Two-electron density-matrix bounds for triplet dicyanocarbene (C₃N₂), (10e, 10o)

The model geometry, chosen for the triplet, is linear, with these bond lengths in Å: C1–N1, C3–N2 1.17; C1–C2, C2–C3 1.31. H is the Coulomb Hamiltonian of 10 electrons in the 10 natural orbitals of a ³B₁g CASSCF/cc-pVDZ solution, with 11 inner orbitals (5 ag, 1 b₂g, 1 b₃g, 4 b₁u) kept full. This finite model is defined by its integrals in double precision, and its lower bounds say nothing about the continuum.

Orbitals (D2h labels; main atomic weights):
1 (b₁u): σ(C–C); C2 2p 53%, C1/C3 2p 29%
2 (ag): σ(C–C); C2 2s 44%, C1/C3 2p 36%
3 (b₂u), 4 (b₃u): π(C–N, C–C); C1/C3 2p 49%, N 2p 33%
5 (b₂u), 6 (b₃u): nonbonding π; C2 2p 60%, N 2p 38%
7 (b₂u), 8 (b₃u): π*(C–N, C–C); C1/C3 2p 47%, N 2p 24%, non-valence 10%
9 (ag): σ*(C–C); C2 2s 49%, C1/C3 2s 34%
10 (b₁u): σ*(C–C); C1/C3 2s 44%, C2 2p 39%

The determinant Φ with occupations |2222110000⟩ and unpaired spins up lies at −222.3732 hartree. E is H's lowest triplet eigenvalue, in millihartree (mEh) from there, and −E will be called the correlation energy. How closely does each positivity condition bound E, and what does it forbid?

Energy bounds are rounded outwards (lower ones down, upper ones up). The gaps and percentages that follow come from the printed numbers, and are rounded down where marked ≥.

⟨H⟩ is linear in the one- and two-electron density matrices (the moments), so its minimum under conditions that every state obeys is a lower bound, here certified in interval arithmetic. The minimizing moments are called the optimum. With annihilators a, occupations n = a†a and their total N, ⟨B†B⟩ ≥ 0 for any linear combination B of monomials aa (D), a†a† (Q) or a†a (G). For aaa (T1) or a†aa (T2), the three-electron terms cancel in ⟨B†B + BB†⟩ ≥ 0. With S_z = S = 1, the sum rules are ⟨X(N↑ − 6)⟩ = ⟨X(N↓ − 4)⟩ = ⟨XS₊⟩ = 0 for X = 1 or a†a. They fix 15 ↑↑, 24 ↑↓ and 6 ↓↓ electron pairs, and 6, 24 and 15 hole pairs. The 1,256 distinct moments fill blocks of these sizes.
operators | Ag | B₁g | B₂g | B₃g | Au | B₁u | B₂u | B₃u
D, Q, ΔS_z = 0 | 26 | 18 | 12 | 12 | 0 | 8 | 12 | 12
D, Q, ΔS_z = ±1 | 8 | 9 | 6 | 6 | 0 | 4 | 6 | 6
G, ΔS_z = 0 | 52 | 36 | 24 | 24 | 0 | 16 | 24 | 24
G, ΔS_z = ±1 | 26 | 18 | 12 | 12 | 0 | 8 | 12 | 12
T1, ΔS_z = ±1/2 | 60 | 54 | 36 | 36 | 54 | 60 | 75 | 75
T1, ΔS_z = ±3/2 | 14 | 18 | 12 | 12 | 18 | 14 | 16 | 16
T2, ΔS_z = ±1/2 | 200 | 162 | 108 | 108 | 162 | 200 | 255 | 255
T2, ΔS_z = ±3/2 | 60 | 54 | 36 | 36 | 54 | 60 | 75 | 75

H couples Φ by V = 101 mEh to a function with occupations |2212111000⟩ that lies Δ = 896 above it, so those two alone reach about Δ/2 − √(V² + Δ²/4) = −11. Full CI (3,796 ³B₁g functions) gives a state Ψ with the leading weights |2222110000⟩ 0.944, |2212111000⟩ 0.0084, |2221110100⟩ 0.0084, |2122110010⟩ 0.0046, |2211220000⟩ 0.0040, |1122110011⟩ 0.0029 and occupations 1.986, 1.982, 1.977, 1.977, 1.002, 1.002, 0.022, 0.022, 0.020, 0.012. Ψ proves E ≤ −91.141 and is numerically exact, so a lower bound's gap to that is its own slack. Among cheaper upper bounds, CISD (145 functions) gives −86.7, CISDT (693 functions) gives −89.65 and CISDTQ (1,889 functions) gives −91.067, with excitations counted by orbital occupations.

In the ladder, Pauli caps each spin orbital at one electron. An eigenvalue is the least value of a condition's mean square over B with coefficients of norm 1, and the last column has those below −10⁻⁵ of the next two conditions, at each optimum.
conditions | E ≥ | gap | gap over −E | seconds | eigenvalues
D | −7600 | 7508.859 | 8239% | 1.9 | Q −4.0, G −21
D+Pauli | −4314 | 4222.859 | 4633% | 1.6 | Q −1.0, G −6.7
DQ | −674 | 582.859 | 640% | 1.4 | G −1.7, T1 −0.39
DG | −106.11 | 14.969 | 16% | 2.2 | Q −0.015, T1 −0.014
DQG | −102.46 | 11.319 | 12% | 2.5 | T1 −0.0051, T2 −0.0089
DQG+T1 | −96.03 | 4.889 | 5.4% | 5.7 | T2 −0.0022
DQG+T2 | −91.432 | 0.291 | 0.32% | 39 | –
DQG+T1+T2 | −91.432 | 0.291 | 0.32% | 45 | –

D alone lets orbital 1 [σ(C–C)] hold 4.84 electrons, and Pauli closes 44% of the D gap.

The D+Pauli optimum violates Q, for example on orbitals 1 [σ(C–C)] and 6 [nonbonding π]. For B = a†₁↑a†₆↑, B†B = (1−n₁↑)(1−n₆↑) = 1 − n₁↑ − n₆↑ + n₁↑n₆↑ has the mean 0.001 in Ψ, but −0.867 in that optimum. In all, Q closes 86% of the D+Pauli gap. Imposing this inequality alone gives E ≥ −4259, or 1.5% of the gain from Q. All of Q on these 2 orbitals gives E ≥ −4254, or 1.6% of that gain.

The DQ optimum violates G, for example on orbitals 1, 2 [σ(C–C)] and 9 [σ*(C–C)]. Take B₁ = a†₁↓a₉↓ and B₂ = a†₁↓a₂↓.
rounded mean of | Ψ | DQ
B₁†B₁ = (1−n₁↓)n₉↓ = n₉↓ − n₁↓n₉↓ | 0.002 | −0.017
B₂†B₂ = (1−n₁↓)n₂↓ = n₂↓ − n₁↓n₂↓ | 0.007 | −0.060
B₁†B₂ = (1 − n₁↓)a†₉↓a₂↓ | 0.000 | −0.249
The last column's −0.060 for B₂ is already impossible, and the cross term makes it worse. For B = B₁ + B₂, ⟨B†B⟩ = −0.017 − 0.060 − 2×0.249 = −0.575, against 0.009 in Ψ. In all, G closes 98% of the DQ gap. Imposing this 2×2 block alone gives E ≥ −654, or 3.5% of the gain from G. All of G on these 3 orbitals gives E ≥ −616, or 10% of that gain.

The DG optimum violates Q, for example on orbitals 5, 6 [nonbonding π] and 7, 8 [π*(C–N, C–C)]. Take B₁ = a†₇↑a†₈↑ and B₂ = a†₅↑a†₆↑.
rounded mean of | Ψ | DG
B₁†B₁ = (1−n₇↑)(1−n₈↑) = 1 − n₇↑ − n₈↑ + n₇↑n₈↑ | 0.9691 | 0.9678
B₂†B₂ = (1−n₅↑)(1−n₆↑) = 1 − n₅↑ − n₆↑ + n₅↑n₆↑ | 0.0016 | 0.0004
B₁†B₂ = a₈↑a₇↑a†₅↑a†₆↑ = a†₅↑a†₆↑a₈↑a₇↑ | −0.0364 | −0.0400
In the last column the cross term's size exceeds the Cauchy–Schwarz limit √(0.9678×0.0004) = 0.0197. For B = B₁ + 16B₂, ⟨B†B⟩ = 0.9678 + 256×0.0004 − 32×0.0400 = −0.2098, against 0.2139 in Ψ. In all, Q closes 24% of the DG gap. Imposing this 2×2 block alone gives E ≥ −106.08, or 0.8% of the gain from Q. All of Q on these 4 orbitals gives E ≥ −106.07, or 1.1% of that gain.

The DQG optimum violates T1, for example on orbitals 1 [σ(C–C)] and 9, 10 [σ*(C–C)]. For B = a₁₀↓a₉↑a₁↓ (braces are anticommutators), {B†, B} = n₁↓n₉↑n₁₀↓ + (1−n₁↓)(1−n₉↑)(1−n₁₀↓) = 1 − n₁↓ − n₉↑ − n₁₀↓ + n₁↓n₉↑ + n₁↓n₁₀↓ + n₉↑n₁₀↓ has the mean 0.0014 in Ψ, but −0.0013 in that optimum. In all, T1 closes 57% of the DQG gap. Imposing this inequality alone gives E ≥ −102.41, or 0.8% of the gain from T1. All of T1 on these 3 orbitals gives E ≥ −102.26, or 3.1% of that gain.

The DQG optimum violates T2, for example on orbitals 1 [σ(C–C)], 5 [nonbonding π], 7 [π*(C–N, C–C)] and 10 [σ*(C–C)]. Take B₁ = a†₁↑a₁₀↓a₅↑ and B₂ = a†₁↑a₇↑a₁↓.
rounded mean of | Ψ | DQG
{B₁†, B₁} = (1−n₁↑)n₅↑n₁₀↓ + n₁↑(1−n₅↑)(1−n₁₀↓) = n₁↑ − n₁↑n₅↑ − n₁↑n₁₀↓ + n₅↑n₁₀↓ | 0.0137 | 0.0133
{B₂†, B₂} = (1−n₁↑)n₁↓n₇↑ + n₁↑(1−n₁↓)(1−n₇↑) | 0.0041 | 0.0010
{B₁†, B₂} = [(1−n₁↑) + n₁↑]a†₅↑a†₁₀↓a₇↑a₁↓ = a†₅↑a†₁₀↓a₇↑a₁↓ | 0.0042 | 0.0052
In the last column the cross term's size exceeds the Cauchy–Schwarz limit √(0.0133×0.0010) = 0.0036. For B = B₁ − 2B₂, ⟨B†B + BB†⟩ = 0.0133 + 4×0.0010 − 4×0.0052 = −0.0035, against 0.0133 in Ψ. In all, T2 closes 97% of the DQG gap. Imposing this 2×2 block alone gains next to nothing. All of T2 on these 4 orbitals gives E ≥ −102.38, or 0.7% of the gain from T2.

The DQG+T1 optimum violates T2, for example on orbitals 1, 2 [σ(C–C)] and 9, 10 [σ*(C–C)]. Take B₁ = a†₉↓a₂↑a₁↑, B₂ = a†₂↓a₉↑a₁↑ and B₃ = a†₁↓a₁₀↑a₁↑.
rounded mean of | Ψ | DQG+T1
{B₁†, B₁} = n₁↑n₂↑(1−n₉↓) + (1−n₁↑)(1−n₂↑)n₉↓ = n₉↓ + n₁↑n₂↑ − n₁↑n₉↓ − n₂↑n₉↓ | 0.98208 | 0.98065
{B₂†, B₂} = n₁↑(1−n₂↓)n₉↑ + (1−n₁↑)n₂↓(1−n₉↑) | 0.00828 | 0.00753
{B₃†, B₃} = n₁↑(1−n₁↓)n₁₀↑ + (1−n₁↑)n₁↓(1−n₁₀↑) | 0.00145 | 0.00092
{B₁†, B₂} = −[n₁↑ + (1−n₁↑)]a†₂↑a†₂↓a₉↓a₉↑ = −a†₂↑a†₂↓a₉↓a₉↑ | 0.03658 | 0.03082
{B₁†, B₃} = −[n₁↑ + (1−n₁↑)]a†₁↓a†₂↑a₁₀↑a₉↓ = −a†₁↓a†₂↑a₁₀↑a₉↓ | −0.02004 | −0.02211
{B₂†, B₃} = −[n₁↑ + (1−n₁↑)]a†₁↓a†₉↑a₁₀↑a₂↓ = −a†₁↓a†₉↑a₁₀↑a₂↓ | −0.00269 | −0.00269
For B = B₁ + 13B₂ + 45B₃, the last column gives ⟨B†B + BB†⟩ = 0.98065 + 169×0.00753 + 2025×0.00092 + 26×0.03082 − 90×0.02211 − 1170×0.00269 = −0.21966, against 1.31783 in Ψ. In all, T2 closes 94% of the DQG+T1 gap. Imposing this 3×3 block alone gains next to nothing. All of T2 on these 4 orbitals gives E ≥ −95.92, or 2.4% of the gain from T2.

The optima's moments, here and above, are uncertified. In this selection, n with no arrow counts both spins, and S is an orbital's spin.
rounded mean of | Ψ | DQG+T1+T2 | DQG+T1 | DQG | DQ
n₁ | 1.986 | 1.986 | 1.984 | 1.984 | 1.623
n₂ | 1.982 | 1.982 | 1.981 | 1.979 | 1.695
n₃, n₄ | 1.977 | 1.976 | 1.974 | 1.972 | 1.576
n₅, n₆ | 1.002 | 1.002 | 1.003 | 1.004 | 1.102
n₇, n₈ | 0.022 | 0.022 | 0.023 | 0.025 | 0.328
n₉ | 0.020 | 0.020 | 0.023 | 0.023 | 0.391
n₁₀ | 0.012 | 0.012 | 0.012 | 0.014 | 0.279
a†₉↑a†₉↓a₂↓a₂↑ | −0.037 | −0.037 | −0.031 | −0.024 | −0.057
a†₁₀↑a†₁₀↓a₁↓a₁↑ | −0.035 | −0.035 | −0.035 | −0.037 | −0.048
a†₉↑a†₉↓a₁↓a₁↑ | −0.035 | −0.035 | −0.042 | −0.054 | −0.163
S₅·S₆ | 0.242 | 0.242 | 0.241 | 0.241 | 0.187
S₃·S₅ | −0.004 | −0.004 | −0.004 | −0.005 | −0.053

So −91.432 ≤ E ≤ −91.141. CISD provably holds at least 86.7/102.46 ≥ 84.6% of the correlation energy by DQG, and 86.7/91.432 ≥ 94.8% by DQG+T1+T2.